The Neumann gap of a polyomino of 15 squares

· A B · · ·
· · C · · D
· · E F G H
· I J K · ·
L M N O · ·

With ∂ψ/∂n = 0 on the boundary of these 15 unit squares, the continuum −∇² has λ₁ = 0. Bound λ₂. Where does the comparison with a graph lose?

Bounds are rounded outwards (lower ones down, upper ones up). Widths come from the printed bounds.

Let m be the mean of ψ on a square. Over adjacent pairs, Σ(m − m′)² ≤ ∫|∇ψ|², and the variance within the squares is at most ∫|∇ψ|²/π². Adding the variances between and within them gives 1/λ₂ ≤ 1/a + 1/π², where a is the gap of the squares' graph Laplacian.

Dropping JK, MN and NO leaves a tree. Join every pair of squares by its path. By Cauchy–Schwarz, 15/a is at most the largest total length of the paths through one link.

link | smaller side | sizes | each side's summed distances to it | total length
EF | DFGHKO | 6, 9 | 9, 18 | 6×9 + 9×9 + 6×18 = 243
EJ | IJLMN | 5, 10 | 7, 21 | 5×10 + 10×7 + 5×21 = 225
IJ | ILM | 3, 12 | 3, 32 | 3×12 + 12×3 + 3×32 = 168
FG | DGH | 3, 12 | 3, 30 | 3×12 + 12×3 + 3×30 = 162
CE | ABC | 3, 12 | 3, 27 | 3×12 + 12×3 + 3×27 = 153
IM | LM | 2, 13 | 1, 44 | 2×13 + 13×1 + 2×44 = 127
GH | DH | 2, 13 | 1, 42 | 2×13 + 13×1 + 2×42 = 123
BC | AB | 2, 13 | 1, 39 | 2×13 + 13×1 + 2×39 = 117
FK | KO | 2, 13 | 1, 33 | 2×13 + 13×1 + 2×33 = 105
LM | L | 1, 14 | 0, 57 | 14 + 57 = 71
DH | D | 1, 14 | 0, 55 | 14 + 55 = 69
AB | A | 1, 14 | 0, 52 | 14 + 52 = 66
KO | O | 1, 14 | 0, 46 | 14 + 46 = 60
JN | N | 1, 14 | 0, 37 | 14 + 37 = 51

So a ≥ 5/81 and λ₂ ≥ 0.0613. The full Laplacian has the diagonal (1, 2, 2, 1, 3, 3, 2, 2, 2, 4, 3, 1, 3, 3, 2). With 0.162 taken off it, the pivots are 0.838, 0.645, 0.287, 0.838, −0.648, 4.38, 1.61, 0.023, 1.84, 2.18, 1.48, 0.838, 0.942, 0.536, 0.458. Only E's is negative, so a > 0.162 and λ₂ ≥ 0.159. From above, try a bilinear ψ with these corner values:

  · −21 −21 −20   ·   ·   ·
  · −22 −18 −16   ·  23  22
  ·   ·  −8  −5   8  19  22
  ·  −1  −2   0   6  17  21
 −1  −1  −1   1   1   ·   ·
 −1  −1   0   0   1   ·   ·

Summed from A to O, ∫|∇ψ|² = (46 + 88 + 700 + 46 + 220 + 604 + 750 + 88 + 4 + 30 + 114 + 0 + 4 + 10 + 4)/6 = 1354/3, ∫ψ² = (15148 + 12700 + 5320 + 16660 + 616 + 472 + 6000 + 14086 + 58 + 24 + 192 + 36 + 22 + 4 + 22)/36 = 17840/9 and ∫ψ = 1/2. Without its mean, ψ gives λ₂ ≤ 0.228. On triangles of diameter h, Crouzeix–Raviart elements with Liu's correction, and conforming linear ones, give these lower and upper bounds:

h | edges | lower | upper | width/upper | time
1 | 103 | 0.178 | 0.230 | 23% | 20 ms
1/2 | 386 | 0.191 | 0.212 | 9.9% | 20 ms
1/4 | 1492 | 0.1968 | 0.2046 | 3.8% | 50 ms
1/8 | 5864 | 0.1991 | 0.2022 | 1.5% | 0.3 s (also bounding λ₃ to λ₆)

Test each step on an accurate normalized trial state, of energy 0.2006 (uncertified). Its Σ(m − m′)² is 0.1625, which is 81% of that energy. Its means carry 98.5% of the norm, and their Rayleigh quotient on the graph is 0.165, against a ≈ 0.162. The largest jumps in m are 0.22 at FG, 0.17 at CE, 0.16 at GH and 0.15 at BC.